Ten strictly correlated electrons in a power-law cloud

In continuous three-dimensional space, ten electrons have a density ρ ∝ (1 + r²/4)⁻⁴. Pairs at distance d repel with w = 1/d. V is the least mean repulsion of any plan, a joint distribution of the 10 positions with density ρ.

Bounds on V are rounded outwards (lower ones down, upper ones up), and percentages come from the printed numbers unless stated otherwise. Each ⟨1/r⟩_k is rounded up.

A simple plan puts electron k in the k-th concentric shell of unit charge, in a random direction. By Newton's theorem it sees the inner ones as central charges, so V ≤ Σ(k − 1)⟨1/r⟩_k ≤ 1·1.28 + 2·1.01 + 3·0.846 + 4·0.728 + 5·0.633 + 6·0.550 + 7·0.471 + 8·0.387 + 9·0.267 ≤ 24.1.

Upper bounds. The mean number N(r) within r is 1, 2, … at r = 0.672, 0.900, 1.09, 1.28, 1.48, 1.70, 1.96, 2.33, 2.95. Cut ρ into 2000 thin shells of equal weight, deal them into 200 equally likely configurations, optimize each one's angles and rotate it at random. Placing electrons at N(r) = t, 1 + t, 2 + t, … for 0 < t < 1 gives V ≤ 20.350, the zigzag t, 2 − t, 2 + t, 4 − t, 4 + t, … gives 20.287, and annealing the deal gives 20.274 (7 s).

Lower bounds. Suppose w ≥ g = u(r) + u(r′) + Σ_{l≤L} K_l(r, r′) P_l(cos θ) at all radii and mutual angles θ, where each kernel K_l is positive semidefinite. Summed over all pairs and self-pairs, its term is a sum of squared multipole moments, which average at least those of ρ (zero for l > 0). So V ≥ 9∫ρu + ½∬ρρK₀ − ½Σ∫ρK_l(r, r). A semidefinite program finds g in 18 radial splines, and interval arithmetic checks it everywhere, lowering it slightly where needed. Gaps to the best plan are relative to its repulsion:
L | unknowns | V ≥ | gap | time | g at r = r′ = 1.5
0 | 171 | 15.486 | 24% | 6 s | 0.333
1 | 342 | 19.559 | 3.5% | 9 s | 0.468 + 0.190 cos θ
2 | 513 | 20.127 | 0.73% | 12 s | 0.509 + 0.252 cos θ + 0.076 P₂
3 | 684 | 20.231 | 0.21% | 13 s | 0.530 + 0.290 cos θ + 0.120 P₂ + 0.031 P₃
4 | 855 | no gain | 0.21% | 14 s | 0.530 + 0.290 cos θ + 0.120 P₂ + 0.031 P₃
Terms of g under 0.0005 in size are left out.

So 20.231 ≤ V ≤ 20.274. What follows is uncertified. In the best plan, multipole fluctuations account for 4% of the unrounded gap (l = 2). The rest is any other l, w − g on the plan's pairs, and discretization.

The bound's derivative approximates the Kantorovich potential v = δV/δρ; a trap −v would balance the repulsion. The last three columns are averages over the best plan, for an electron at r and for the count within r:
r | N(r) | ρ | v − v(4.6) | r² × outward force | distance to nearest neighbour | count's variance
0.37 | 0.20 | 0.89 | 4.44 | 0.14 | 1.2 | 0.16
0.55 | 0.59 | 0.76 | 4.22 | 0.41 | 1.2 | 0.24
0.81 | 1.57 | 0.55 | 3.82 | 1.10 | 1.2 | 0.32
1 | 2.51 | 0.42 | 3.49 | 1.76 | 1.3 | 0.63
1.2 | 3.58 | 0.30 | 3.14 | 2.52 | 1.3 | 0.36
1.4 | 4.62 | 0.21 | 2.79 | 3.29 | 1.4 | 0.45
1.6 | 5.58 | 0.14 | 2.47 | 4.01 | 1.5 | 0.57
1.8 | 6.42 | 0.094 | 2.17 | 4.65 | 1.6 | 0.40
2.1 | 7.42 | 0.052 | 1.77 | 5.46 | 1.8 | 0.49
2.5 | 8.36 | 0.023 | 1.33 | 6.31 | 2.1 | 0.27
3.4 | 9.38 | 0.0044 | 0.601 | 7.48 | 2.7 | 0.33
4.6 | 9.81 | 0.00065 | 0 | 8.23 | 3.8 | 0.16

How closely the rounded series for g follow w at r = r′ = 1.5:
θ | w | L = 1 | L = 2 | L = 3
15° | 2.554 | 0.652 | 0.821 | 0.943
30° | 1.288 | 0.633 | 0.775 | 0.866
45° | 0.871 | 0.602 | 0.706 | 0.760
60° | 0.667 | 0.563 | 0.626 | 0.646
75° | 0.548 | 0.517 | 0.544 | 0.546
90° | 0.471 | 0.468 | 0.471 | 0.470
105° | 0.420 | 0.419 | 0.413 | 0.418
120° | 0.385 | 0.373 | 0.374 | 0.384
150° | 0.345 | 0.303 | 0.338 | 0.344
180° | 0.333 | 0.278 | 0.333 | 0.329

Each program's dual is a relaxed pair distribution. In any plan 10 + 2⟨Σ_{i<j} P_l(cos θ)⟩ is a mean square, but these distributions need to keep it nonnegative only for l ≤ L:
l | L = 1 | L = 2 | L = 3 | plan
1 | 0.3 | 0.1 | 0.1 | 0.1
2 | −31 | 1.9 | 1.4 | 1.8
3 | 22 | −18 | 2.5 | 2.0
4 | 35 | 42 | 12 | 15
5 | −4 | −3 | 24 | 16
6 | −5 | 23 | 6 | 5

Some of the plan's configurations, as radii and angles from the outermost, with their repulsion before rounding:
3.9 at 0°, 3.0 at 102°, 1.9 at 123°, 1.8 at 129°, 1.4 at 49°, 1.4 at 79°, 1.2 at 80°, 1.1 at 142°, 0.98 at 43°, 0.29 at 112°: repulsion 20.2
3.0 at 0°, 2.9 at 90°, 2.3 at 137°, 1.7 at 104°, 1.7 at 104°, 1.3 at 53°, 1.2 at 142°, 0.94 at 58°, 0.94 at 58°, 0.43 at 133°: repulsion 20.4
5.3 at 0°, 2.3 at 88°, 1.9 at 70°, 1.9 at 167°, 1.6 at 111°, 1.5 at 107°, 1.1 at 42°, 1.1 at 39°, 0.71 at 120°, 0.52 at 104°: repulsion 20.0
5.9 at 0°, 2.2 at 82°, 2.1 at 81°, 1.7 at 153°, 1.6 at 136°, 1.4 at 83°, 1.3 at 66°, 1.1 at 9°, 0.60 at 108°, 0.59 at 106°: repulsion 19.9
3.0 at 0°, 2.5 at 143°, 2.4 at 137°, 1.9 at 75°, 1.7 at 70°, 1.3 at 82°, 1.2 at 78°, 0.84 at 131°, 0.74 at 130°, 0.65 at 8°: repulsion 20.5